Proving Temple's hypothesis for ¹A₁, ³B₂ and ¹B₂ in BHe₂⁷⁺ (isosceles triangle with apex angle 120°, R = 0.8 bohr)

Two electrons move in the continuum around fixed nuclei: He(1) and He(2) are each a distance R from B, at an angle of 120°, where R = 0.8. In atomic units Ĥ = h₁ + h₂ + 1/r₁₂, with h = −∇²/2 − 2/r_He(1) − 5/r_B − 2/r_He(2). Energies omit the nuclear repulsion, 2·10/0.8 + 4/1.3856 ≈ 27.887. The point group is C2v, with He(1) at (0, 0.69, −0.22), B at (0, 0, 0.18) and He(2) at (0, −0.69, −0.22). In each of the sectors ¹A₁ (totally symmetric), ³B₂ (transforming like y) and ¹B₂, the levels are E₀ ≤ E₁ ≤ …, with each multiplet counted once. How much repulsion must a bound on E₁ keep for Temple's inequality to bound E₀?

Bounds are rounded outwards (lower ones and ρ down, upper ones up). Gaps and widths come from the printed numbers, and the gaps are rounded up.

For a normalized ψ of K symmetrized correlated Gaussians, λ = ⟨Ĥ⟩ is an upper bound and r = (Ĥ − λ)ψ is the residual. If λ < ρ ≤ E₁, then (Ĥ − E₀)(Ĥ − ρ) ≥ 0, which gives Temple's E₀ ≥ λ − ‖r‖²/(ρ − λ). Even with half its kinetic energy, h is certified to stay above −32. So with T the electrons' kinetic energy and any s > 0, Ĥ + c ≥ (T + s)/2 for c = 64 + s/2. Dividing the product by Ĥ + c discounts the residual's short wavelengths, and gives the weighted bound E₀ ≥ λ − μ(ρ + c)/(ρ − λ) for a certified μ ≥ 2⟨r|(T + s)⁻¹|r⟩. Both norms are rounded up far enough to cover the rounding of λ.

The states of h below −3.1 are counted by the eigenvalues above 1 of its Birman–Schwinger kernel. Expanding that in 1518 Sturmians, with a bound on the rest, shows that eigenvalue number 15 is at most 0.943, so there are only 14: 7×a₁ + 3×b₂ + 3×b₁ + a₂. Gaussian orbitals |i⟩ approximate those, and 5×a₁ + 3×b₂ + a₂ + 2×b₁ more, marked °, allow for correlation. Bounds on their residuals prove h ≥ Σ eᵢ|i⟩⟨i| − 3.1(1 − P), where P projects on all 25. These are the main ones used below, with their radius about the centre of charge, their mean inverse distance from each kind of centre (which shows where they sit) and their e:

orbital | √⟨r²⟩ | ⟨1/r_He(1)⟩ | ⟨1/r_B⟩ | e
1a₁ | 0.382 | 1.28 | 4.97 | −17.547
1b₂ | 0.818 | 1.73 | 1.46 | −8.881
2a₁ | 0.830 | 1.60 | 1.67 | −8.492
3a₁ | 1.0 | 0.95 | 1.49 | −6.492
2b₂ | 1.2 | 1.03 | 1.06 | −4.675
5a₁ | 1.5 | 0.80 | 0.91 | −4.070
3b₂ | 1.7 | 0.78 | 0.79 | −3.994
6a₁ | 1.7 | 0.72 | 0.83 | −3.877
4b₂° | 1.1 | 1.40 | 1.70 | −1.972
10a₁° | 1.2 | 1.46 | 1.68 | −1.265
11a₁° | 1.0 | 1.46 | 2.10 | −0.694
12a₁° | 1.1 | 1.08 | 4.50 | −0.103

Without repulsion a configuration has its bare energy, the sum of its e. A state with an electron outside P is only known to lie above −17.547 − 3.1 = −20.647, a ceiling on every bound from these orbitals. Bazley's projection restores part of the repulsion: by Cauchy–Schwarz, 1/r₁₂ is at least the operator that is (Q r₁₂ Q)⁻¹ on a set Q of configurations and 0 elsewhere, so that replacement lowers every level. A bound is set either by an eigenvalue of the matrix inside Q or by something left outside. Q starts from the lowest two configurations. Each later step adds the lowest one outside if that holds the bound down, and otherwise the one that gains most at that step. The first few give a certificate: with their bare energies D on a diagonal and a rounded matrix M ≥ Q r₁₂ Q, completing squares in D + M⁻¹ − x leaves as many negative ones as there are eigenvalues below x. That is done with the exact M⁻¹ and shown rounded, without terms under 0.0005, and rounding M and x can leave it a little below the table's row for the same configurations. The conclusions use each table's last row, and not these short certificates. Each table also shows how far below λ the two bounds on E₀ fall with that ρ, rounded up.

¹A₁ has 12·13/2 (a₁⊗a₁) + 6·7/2 (b₂⊗b₂) + 5·6/2 (b₁⊗b₁) + 2·3/2 (a₂⊗a₂) = 117 configurations. With K = 128 (9.4 s), λ = −32.1409812, ‖r‖² = 3.56, s = 20, c = 74 and μ = 8.89×10⁻⁶.

added to Q | its bare energy | ρ set by | ρ | ρ − λ | Temple gap | weighted gap
nothing |  | 1a₁ 2a₁ | −26.039 | 6.1019812 | 0.584 | 0.0000699
(1a₁)² | −17.547 − 17.547 = −35.094 | 1a₁ 2a₁ | −26.039 | 6.1019812 | 0.584 | 0.0000699
1a₁ 2a₁ | −17.547 − 8.492 = −26.039 | Q's matrix | −24.820 | 7.3209812 | 0.487 | 0.0000598
1a₁ 5a₁ | −17.547 − 4.070 = −21.617 | Q's matrix | −24.792 | 7.3489812 | 0.485 | 0.0000596
1a₁ 10a₁° | −17.547 − 1.265 = −18.812 | Q's matrix | −24.766 | 7.3749812 | 0.483 | 0.0000594
1a₁ 6a₁ | −17.547 − 3.877 = −21.424 | Q's matrix | −24.733 | 7.4079812 | 0.481 | 0.0000592
1a₁ 12a₁° | −17.547 − 0.103 = −17.650 | Q's matrix | −24.704 | 7.4369812 | 0.479 | 0.0000590
all 117 |  | Q's matrix | −24.581 | 7.5599812 | 0.471 | 0.0000582

Dropping the repulsion already gives ρ > λ. For the first three, with x = −24.794:

rows of M | rows of M⁻¹, to four decimals | diagonal of D + M⁻¹ − x
0.442  −0.116  −0.024 | 2.3540  0.3329  0.0771 | −7.9460
−0.116  0.860  −0.172 | 0.3329  1.2376  0.1496 | −0.0074
−0.024  −0.172  1.476 | 0.0771  0.1496  0.6962 | 3.8732

The quadratic form is about −7.946(v₁ − 0.042v₂ − 0.010v₃)² + 3.874(v₃ + 0.039v₂)² + 0.0005v₂². Outside Q nothing is below 1a₁ 3a₁ at −24.039, so E₁ ≥ −24.794, against the table's −24.792.

³B₂ has 12·6 (a₁⊗b₂) + 5·2 (b₁⊗a₂) = 82 configurations. With K = 256 (37 s), λ = −25.1570814, ‖r‖² = 1.65, s = 20, c = 74 and μ = 6.41×10⁻⁶.

added to Q | its bare energy | ρ set by | ρ | ρ − λ | Temple gap | weighted gap
nothing |  | 1a₁ 2b₂ | −22.222 | 2.9350814 | 0.563 | 0.0001131
1a₁ 1b₂ | −17.547 − 8.881 = −26.428 | 1a₁ 2b₂ | −22.222 | 2.9350814 | 0.563 | 0.0001131
1a₁ 2b₂ | −17.547 − 4.675 = −22.222 | 1a₁ 3b₂ | −21.541 | 3.6160814 | 0.457 | 0.0000930
1a₁ 3b₂ | −17.547 − 3.994 = −21.541 | Q's matrix | −21.379 | 3.7780814 | 0.437 | 0.0000893
1a₁ 4b₂° | −17.547 − 1.972 = −19.519 | Q's matrix | −21.316 | 3.8410814 | 0.430 | 0.0000880
1b₂ 11a₁° | −8.881 − 0.694 = −9.575 | Q's matrix | −21.314 | 3.8430814 | 0.430 | 0.0000879
3a₁ 2b₂ | −6.492 − 4.675 = −11.167 | Q's matrix | −21.312 | 3.8450814 | 0.430 | 0.0000879
all 82 |  | Q's matrix | −21.297 | 3.8600814 | 0.428 | 0.0000876

Dropping the repulsion already gives ρ > λ. For the first three, with x = −21.38:

rows of M | rows of M⁻¹, to four decimals | diagonal of D + M⁻¹ − x
0.893  −0.086  −0.187 | 1.1544  0.0798  0.1285 | −3.8936
−0.086  1.197  0.029 | 0.0798  0.8413  −0.0057 | −0.0007
−0.187  0.029  1.662 | 0.1285  −0.0057  0.6162 | 0.4552

The quadratic form is about −3.894(v₁ − 0.021v₂ − 0.033v₃)² + 0.459(v₃ − 0.007v₂)² + 0.0009v₂². Outside Q nothing is below the ceiling at −20.647, so E₁ ≥ −21.38, against the table's −21.379.

¹B₂ has 12·6 (a₁⊗b₂) + 5·2 (b₁⊗a₂) = 82 configurations. With K = 256 (41 s), λ = −24.956134, ‖r‖² = 1.89, s = 20, c = 74 and μ = 7.08×10⁻⁶.

added to Q | its bare energy | ρ set by | ρ | ρ − λ | Temple gap | weighted gap
nothing |  | 1a₁ 2b₂ | −22.222 | 2.734134 | 0.692 | 0.000135
1a₁ 1b₂ | −17.547 − 8.881 = −26.428 | 1a₁ 2b₂ | −22.222 | 2.734134 | 0.692 | 0.000135
1a₁ 2b₂ | −17.547 − 4.675 = −22.222 | 1a₁ 3b₂ | −21.541 | 3.415134 | 0.554 | 0.000109
1a₁ 3b₂ | −17.547 − 3.994 = −21.541 | Q's matrix | −21.363 | 3.593134 | 0.527 | 0.000104
1a₁ 4b₂° | −17.547 − 1.972 = −19.519 | Q's matrix | −21.286 | 3.670134 | 0.515 | 0.000102
1b₂ 2a₁ | −8.881 − 8.492 = −17.373 | Q's matrix | −21.281 | 3.675134 | 0.515 | 0.000102
1b₂ 3a₁ | −8.881 − 6.492 = −15.373 | Q's matrix | −21.279 | 3.677134 | 0.514 | 0.000102
all 82 |  | Q's matrix | −21.267 | 3.689134 | 0.513 | 0.000102

Dropping the repulsion already gives ρ > λ. For the first three, with x = −21.364:

rows of M | rows of M⁻¹, to four decimals | diagonal of D + M⁻¹ − x
0.814  −0.113  −0.215 | 1.2891  0.1203  0.1664 | −3.7749
−0.113  1.185  0.019 | 0.1203  0.8553  0.0058 | −0.0027
−0.215  0.019  1.652 | 0.1664  0.0058  0.6269 | 0.4499

The quadratic form is about −3.775(v₁ − 0.032v₂ − 0.044v₃)² + 0.457(v₃ + 0.024v₂)² + 0.0008v₂². Outside Q nothing is below the ceiling at −20.647, so E₁ ≥ −21.364, against the table's −21.363.

Below, E₀ is enclosed by λ and the smallest gap. Separate Ritz calculations bound E₁ from above. The width of E₀'s enclosure is given relative to the ionization energy (the ion's ground energy, from a separate trial function, less this level's upper bound: −17.544 + 32.140 = 14.596 for ¹A₁, −17.544 + 25.157 = 7.613 for ³B₂, −17.544 + 24.956 = 7.412 for ¹B₂).

sector | leading configurations of E₀ → E₁ (uncertified) | E₀ | width | E₁ | E₁ − E₀
¹A₁ | (1a₁)² (98%) → 1a₁ 2a₁ (97%) | [−32.1410394, −32.1409812] | 0.00040% | [−24.581, −24.485] | [7.559, 7.657]
³B₂ | 1a₁ 1b₂ (over 99%) → 1a₁ 2b₂ (99%) | [−25.1571690, −25.1570814] | 0.0012% | [−21.297, −21.243] | [3.860, 3.915]
¹B₂ | 1a₁ 1b₂ (98%) → 1a₁ 2b₂ (96%) | [−24.956236, −24.956134] | 0.0014% | [−21.267, −21.196] | [3.689, 3.761]

The second Ritz value of ψ's Gaussians, −24.415 in ¹A₁, −21.132 in ³B₂ and −21.020 in ¹B₂, is above E₁ and would be a false ρ. The lowest triplet is ³B₂, as the same methods give ³A₁ ≥ −24.833, ³B₁ ≥ −23.318 and ³A₂ ≥ −21.025.